A spin-7 Bose gas with collision energies 3, 4, 0, 6, 1, 7, 7, 1: bounds for all particle numbers

N bosons of spin f = 7 share one spatial mode, so each has 15 states. With n_F the number of pairs of total spin F = 0, 2, 4, 6, 8, 10, 12, 14,
H = 3 n₀ + 4 n₂ + 6 n₆ + n₈ + 7 n₁₀ + 7 n₁₂ + n₁₄.
Bound the ground-state energy E_N for every N, and the energy per pair e = lim 2E_N/N².

After allowing for any numerical error, bounds are rounded outwards (lower ones down, upper ones up), and the certificate's constant and x_F terms down. Gaps and percentages come from the printed numbers.

The energy per pair is linear in the fractions x_F of pairs with each F, and any condensate bounds it from above. In one Zeeman state the x_F are squared Clebsch–Gordan coefficients, and the energies are about 1 for |7⟩, 3.889 for |6⟩, 4.573 for |5⟩, 3.272 for |4⟩, 3.986 for |3⟩, 3.149 for |2⟩, 3.422 for |1⟩ and 3.390 for |0⟩. The lowest has x = (0, 0, 0, 0, 0, 0, 0, 1). Among all superpositions of two Zeeman states, the following have the two lowest interior minima. The state √p |3⟩ + √(1 − p) |1⟩ has at most 3.98596 p² + 3.42168 (1 − p)² + 3.18572 p(1 − p), which is at most 2.6295 at p = 0.433. The state √p |2⟩ + √(1 − p) |0⟩ has at most 3.14923 p² + 3.38969 (1 − p)² + 4.56627 p(1 − p), which is at most 2.7690 at p = 0.561. A search over all 15 amplitudes finds nothing below the best of these, so e ≤ 1.0000, with x ≈ (0, 0, 0, 0, 0, 0, 0, 1.000).

For k = 1, …, 14, the rank-k multipole's square, N + 2 Σ R_k(F) n_F with the 6j symbol R_k(F) = 15{7 7 F; 7 7 k}, isn't negative. So G_k = Σ R_k(F) x_F ≥ −1/(N − 1), which tends to 0. Minimizing over the x_F under such conditions bounds e from below. Start from e ≥ 0 at x₄ = 1, and each time impose the violated one that gains most. Only the closest runners-up are named, and bounds come from the unrounded minima.
1. G₉ ≈ −x₀ + 0.4508 x₂ − 0.2781 x₄ + 0.2069 x₆ − 0.2348 x₈ + 0.3669 x₁₀ + 0.0921 x₁₂ + 0.0015 x₁₄ is −0.278 there. Imposing G₉ ≥ 0 gives e ≥ 0.9945, at x₄ ≈ 0.0055 and x₁₄ ≈ 0.9945. In its place, G₆ (which was −0.43) would give 0.7173, G₁ (which was −0.82) would give 0.4842 and G₁₂ (which was −0.18) would give 0.4567.
2. G₁₂ ≈ x₀ − 0.2668 x₂ − 0.1796 x₄ + 0.4002 x₆ + 0.2117 x₈ + 0.0296 x₁₀ + 0.0011 x₁₂ + 5×10⁻⁶ x₁₄ is −0.00098 there. Imposing G₁₂ ≥ 0 gives e ≥ 0.9967, at x₄ ≈ 0.003, x₈ ≈ 0.003 and x₁₄ ≈ 0.994. In its place, G₁₁ (which was −0.0012) would give 0.9963.
All 14 now hold. As Σ x_F = 1,
3 x₀ + 4 x₂ + 6 x₆ + x₈ + 7 x₁₀ + 7 x₁₂ + x₁₄ ≥ 0.99679 + 2.083 G₉ + 2.325 G₁₂ + 1.76121 x₀ + 2.68453 x₂ + 3.64195 x₆ + 5.1701 x₁₀ + 5.80884 x₁₂,
so for every N, 0.99679 N(N − 1) − 4.408 N ≤ 2E_N ≤ N(N − 1). This certificate is rounded.

Unrounded, the best condensate has, for k ≤ 8, G₁ ≈ 0.88, G₂ ≈ 0.67, G₃ ≈ 0.45, G₄ ≈ 0.26, G₅ ≈ 0.13, G₆ ≈ 0.055, G₇ ≈ 0.020, G₈ ≈ 0.0061. Its excess of 0.00321 over 0.99679 comes from the certificate's terms (multiplier times value in the unrounded state), led by 2.083·0.00153 for G₉ (99%). The other 1% is rounding and smaller terms.

Any q of the bosons have at least the q-particle ground energy, so that energy per pair also bounds e. It can be taken for the plain H, or after subtracting the best multiples of the G_k.
q | levels | e ≥, plain | e ≥, with G_k | gap | time
2 | 8 | 0.0000 | 0.9967 | 0.11% | 2 ms
3 | 32 | 0.9999 | 0.9999 | 0.0034% | 50 ms
4 | 126 | 0.9999 | 0.9999 | 0.0034% | 0.1 s
Gaps are shares of 469/120 − 1.0000, the gain over the mean pair energy. So 0.9999 ≤ e ≤ 1.0000, with the lower bound from the row q = 3, whose own certificate isn't printed.

At finite N, the bounds on E_N are:
N | ≥ (same certificate) | ≥ (linear program at this N) | ≤ (diagonalization) | ≤ (condensate)
4 | −2.9 | 1.7 | 6.0 | 6.0
5 | −1.1 | 3.6 | 10.0 | 10.0
6 | 1.7 | 6.7 | 15.0 | 15.0
8 | 10.2 | 15.9 | 28.0 | 28.0